Partition function of an Ising spin glass on the complete bipartite graph K(3,5)

Spins σ = ±1 on sites a to h have H = −ΣJσσ′ over 15 bonds.
J = 1: ad, af, bd, be, bh, ch
J = −1: ag, bf, ce, cf, cg
J = 3: ae, bg, cd
J = −3: ah
Bound ln Z at kT = 4.

Bounds are rounded outwards (lower ones down, upper ones up), and the gaps between them come from the printed numbers.

As a trial state, keep only the tree ae, af, ah, bg, bh, cd, ch. Correlations multiply along it, with t₁ = tanh(1/4) = 0.2449 and t₃ = tanh(3/4) = 0.6351, so the other bonds' J⟨σσ⟩ are: ad via hc, −t₁t₃²; ag via hb, t₁t₃²; bd via hc, t₁²t₃; be via ha, −t₁t₃²; bf via ha, t₁²t₃; ce via ha, t₁t₃²; cf via ha, t₁²t₃; cg via hb, −t₁²t₃. Gibbs–Bogoliubov adds (2t₁²t₃)/T to 8 ln 2 + 4 ln cosh(3/4) + 3 ln cosh(1/4), so ln Z ≥ 6.690. Retuning the tree's correlations gives 6.696, with af moving most, to 0.34.

If a random tree contains each bond with probability ρ, then H is the mean of tree models with couplings J/ρ, and convexity bounds ln Z from above. With the three trees
ae, bd, be, bf, bg, bh, ch
ae, ah, bg, cd, ce, cf, cg
ad, ae, af, ag, ah, bg, cd
equally likely, ln Z ≤ 8 ln 2 + (17/3) ln cosh(3/4) + (4/3) ln cosh(9/8) ≤ 7.719. Weighting all spanning trees by Π|J| makes ρ = |J| times the effective resistance: about 0.35 on ad, ag; about 0.36 on be, bh, ce, ch; about 0.37 on bd, cg; 3/7 on af; 95/217 on bf, cf; 123/175 on ae, ah; about 0.71 on bg, cd. The unrounded values give 7.757.

Any n sites can hold Σρ ≤ n − 1, and within that limit the best ρ evens out |J|/ρ. Taking the densest part each time, and then contracting it, gives the bonds among a, b, c, d, e, g, h, with Σ|J| = 20 for six tree bonds; then af, bf, cf, with Σ|J| = 3 for one tree bond. So ln Z ≤ 8 ln 2 + 6 ln cosh(5/6) + ln cosh(3/4) ≤ 7.683, whatever the signs.

Splitting Z by the relative signs of some spins merges them into one, which feels the sum of their fields. Each line bounds one branch's ln Z with its own best ρ, after any constant ΣJσσ′/T among the merged spins.
b = c: field 4d − 2f + 2g + 2h; 7 ln 2 + ln cosh(1) + 5 ln cosh(3/4) ≤ 6.578
b = −c: field −2d + 2e + 4g; 7 ln 2 + ln cosh(1) + 4 ln cosh(3/4) + ln cosh(1/4) ≤ 6.350
b = c = a: field 5d + 3e − f + g − h; 6 ln 2 + ln cosh(5/4) + ln cosh(3/4) + 3 ln cosh(1/4) ≤ 5.146
b = c = −a: field 3d − 3e − 3f + 3g + 5h; 6 ln 2 + ln cosh(5/4) + 4 ln cosh(3/4) ≤ 5.828
b = −c = a: field −d + 5e + f + 3g − 3h; 6 ln 2 + ln cosh(5/4) + 2 ln cosh(3/4) + 2 ln cosh(1/4) ≤ 5.374
b = −c = −a: field −3d − e − f + 5g + 3h; 6 ln 2 + ln cosh(5/4) + 2 ln cosh(3/4) + 2 ln cosh(1/4) ≤ 5.374
The table sums Z over the branches, giving each its own retuned tree for the lower bound. The spins are picked greedily for the upper bound, in an untimed search. Gaps are relative to ln Z − 8 ln 2, which by enumeration is 1.303.
spins merged | ln Z ≥ | ln Z ≤ | gap | time
bc | 6.789 | 7.164 | 29% | 0.05 s
bca | 6.848 | 6.849 | 0.077% | <0.01 s

Of 30 rings of 4 bonds, 18 are frustrated. Enumeration gives the levels −17 (×2), −13 (×4), −11 (×18), −9 (×10), … and ln Z = 6.848. Bethe's choice ρ = 1 gives 6.918, which the bounds already show to be too high. At other temperatures, without branching, ln Z is bounded as follows.
T | tree ≥ | exact | reweighted ≤
16 | 5.62 | 5.64 | 5.70
8 | 5.84 | 5.90 | 6.13
2 | 9.69 | 9.85 | 12.46
1 | 17.73 | 17.75 | 23.71